The order of the low levels of two electrons on six charges 3/2 (centred trigonal bipyramid, R = 1.5 bohr)

Two electrons move in the continuum around fixed point charges: X(2) and X(3) are the poles of a trigonal bipyramid and X(4), X(5) and X(6) its equator, all at a distance R from X(1) at its centre, where R = 1.5. In atomic units Ĥ = h₁ + h₂ + 1/r₁₂, with h = −∇²/2 − (3/2)/r_X(1) − (3/2)/r_X(2) − (3/2)/r_X(3) − (3/2)/r_X(4) − (3/2)/r_X(5) − (3/2)/r_X(6). Energies omit the Coulomb energy among the centres, 5·(9/4)/1.5 + 6·(9/4)/2.1213 + 3·(9/4)/2.5981 + (9/4)/3 ≈ 17.212. The point group is D3h, with X(1) at (0, 0, 0), X(2) at (0, 0, 1.50) and X(4) at (1.50, 0, 0) and the others placed by symmetry. Levels are numbered 1¹A₁′, 2¹A₁′, … in each sector. How much of their order can be proved?

Bounds are rounded outwards (lower ones down, upper ones up). Gaps come from the printed numbers.

The states of h below −2.09 are counted by the eigenvalues above 1 of its Birman–Schwinger kernel. Expanding that in 1224 Sturmians, with a bound on the rest, shows that eigenvalue number 23 is at most 0.979, so there are only 22: 6×a₁′ + 3×a₂″ + 4×e′ + 2×e″ + a₂′. Gaussian orbitals |i⟩ approximate those, and e′ + e″ + a₂″ more allow for correlation. Bounds on their residuals prove h ≥ Σ eᵢ|i⟩⟨i| − 2.09(1 − P), where P projects on all 27. These are the main ones used below, with their radius about the centre of charge, their mean inverse distance from each kind of centre (which shows where they sit) and their e:

orbital | √⟨r²⟩ | ⟨1/r_X(1)⟩ | ⟨1/r_X(2)⟩ | ⟨1/r_X(4)⟩ | e
1a₁′ | 0.991 | 1.61 | 0.68 | 0.67 | −6.097
1a₂″ | 1.51 | 0.78 | 1.00 | 0.52 | −4.794
1e′ | 1.52 | 0.78 | 0.52 | 0.83 | −4.676
2a₁′ | 1.70 | 0.73 | 1.04 | 0.54 | −4.136
3a₁′ | 1.7 | 1.08 | 0.51 | 0.76 | −4.001
2e′ | 1.8 | 0.66 | 0.49 | 0.63 | −3.340
1e″ | 1.9 | 0.60 | 0.56 | 0.51 | −3.167

Without repulsion a configuration has its bare energy, the sum of its e. A state with an electron outside P is only known to lie above −6.097 − 2.09 = −8.187, a ceiling on every bound from these orbitals. Bazley's projection restores part of the repulsion: by Cauchy–Schwarz, 1/r₁₂ is at least the operator that is (Q r₁₂ Q)⁻¹ on a set Q of configurations and 0 elsewhere, so that replacement lowers every level. Here Q holds all 729 products, and the true Ĥ in the same space gives upper bounds (10 s). Each gap is relative to the level's distance below the one-electron ion at −6.095.

level | leading configuration (uncertified) | its bare energy | lower | upper | gap
1¹A₁′ | (1a₁′)² 96% | −6.097 − 6.097 = −12.194 | −11.310 | −11.245 | 1.3%
1³A₂″ | 1a₁′ 1a₂″ 99% | −6.097 − 4.794 = −10.891 | −10.317 | −10.299 | 0.43%
1³E′ | 1a₁′ 1e′ 99% | −6.097 − 4.676 = −10.773 | −10.198 | −10.173 | 0.61%
1¹A₂″ | 1a₁′ 1a₂″ 97% | −6.097 − 4.794 = −10.891 | −10.145 | −10.091 | 1.4%
1¹E′ | 1a₁′ 1e′ 96% | −6.097 − 4.676 = −10.773 | −10.058 | −9.999 | 1.5%
1³A₁′ | 1a₁′ 2a₁′ 99% | −6.097 − 4.136 = −10.233 | −9.671 | −9.640 | 0.87%
2¹A₁′ | 1a₁′ 2a₁′ 84% | −6.097 − 4.136 = −10.233 | −9.650 | −9.611 | 1.1%
2³A₁′ | 1a₁′ 3a₁′ 99% | −6.097 − 4.001 = −10.098 | −9.536 | −9.496 | 1.2%
3¹A₁′ | 1a₁′ 3a₁′ 83% | −6.097 − 4.001 = −10.098 | −9.387 | −9.241 | 4.6%
1¹E″ | 1a₂″ 1e′ 85% | −4.794 − 4.676 = −9.470 | −8.961 | −8.944 | 0.60%
1³E″ | 1a₂″ 1e′ 99% | −4.794 − 4.676 = −9.470 | −8.949 | −8.929 | 0.71%
4¹A₁′ | (1a₂″)² 86% | −4.794 − 4.794 = −9.588 | −8.916 | −8.847 | 2.5%
2¹E′ | 1a₁′ 2e′ 67% | −6.097 − 3.340 = −9.437 | −8.902 | −8.869 | 1.2%
2³E′ | 1a₁′ 2e′ 99% | −6.097 − 3.340 = −9.437 | −8.895 | −8.861 | 1.2%
1³A₂′ | (1e′)² 99% | −4.676 − 4.676 = −9.352 | −8.877 | −8.856 | 0.76%
2³E″ | 1a₁′ 1e″ 98% | −6.097 − 3.167 = −9.264 | −8.746 | −8.722 | 0.91%
3¹E′ | (1e′)² 61% | −4.676 − 4.676 = −9.352 | −8.736 | −8.676 | 2.3%
2¹E″ | 1a₁′ 1e″ 84% | −6.097 − 3.167 = −9.264 | −8.692 | −8.651 | 1.6%
5¹A₁′ | (1e′)² 89% | −4.676 − 4.676 = −9.352 | −8.623 | −8.539 | 3.4%
2³A₂″ | 1a₂″ 2a₁′ 96% | −4.794 − 4.136 = −8.930 | −8.509 | −8.492 | 0.71%

The same calculation puts every other level at −8.354 or above, so exactly 6·1 + 5·2 + 5·3 + 4·6 = 55 states lie lower, counting each level's spin and spatial degeneracy. The proved order is 1¹A₁′ < 1³A₂″ < 1³E′ < 1¹A₂″ < 1¹E′ < {1³A₁′, 2¹A₁′} < 2³A₁′ < 3¹A₁′ < {1¹E″, 1³E″} < {4¹A₁′, 2¹E′, 2³E′, 1³A₂′} < {2³E″, 3¹E′, 2¹E″} < 5¹A₁′ < 2³A₂″, with chains of overlapping enclosures in braces. Within braces, 2³E″ lies below 2¹E″. Repulsion puts 1³E″ below 4¹A₁′, although 1a₂″ 1e′ starts 0.118 above (1a₂″)².

Separate Temple–Lehmann bounds with correlated Gaussians narrow 1¹A₁′ to [−11.254373, −11.254230], 1³A₂″ to [−10.301504, −10.301399], 1³E′ to [−10.176295, −10.175961], 1³A₁′ to [−9.6459, −9.6443] and 2³A₁′ to [−9.5033, −9.5016].

Where one configuration makes up at least half of both a triplet and a singlet of the same symmetry, the best of these enclosures test Hund's rule. The means are those of the pure configuration in each spin:

configuration | levels | ⟨r₁₂⟩ | ⟨1/r₁₂⟩ | singlet − triplet | lower level
1a₁′ 1a₂″ | 1³A₂″, 1¹A₂″ | 1.88, 1.48 | 0.606, 0.856 | [0.156399, 0.210504] | triplet
1a₁′ 1e′ | 1³E′, 1¹E′ | 1.87, 1.53 | 0.610, 0.829 | [0.117961, 0.177295] | triplet
1a₁′ 2a₁′ | 1³A₁′, 2¹A₁′ | 1.88, 1.81 | 0.600, 0.722 | [−0.0057, 0.0349] | undecided
1a₁′ 3a₁′ | 2³A₁′, 3¹A₁′ | 1.86, 1.75 | 0.607, 0.870 | [0.1146, 0.2623] | triplet
1a₂″ 1e′ | 1³E″, 1¹E″ | 2.05, 2.03 | 0.548, 0.584 | [−0.032, 0.005] | undecided
1a₁′ 2e′ | 2³E′, 2¹E′ | 1.96, 1.90 | 0.587, 0.664 | [−0.041, 0.026] | undecided
1a₁′ 1e″ | 2³E″, 2¹E″ | 2.06, 2.04 | 0.556, 0.604 | [0.030, 0.095] | triplet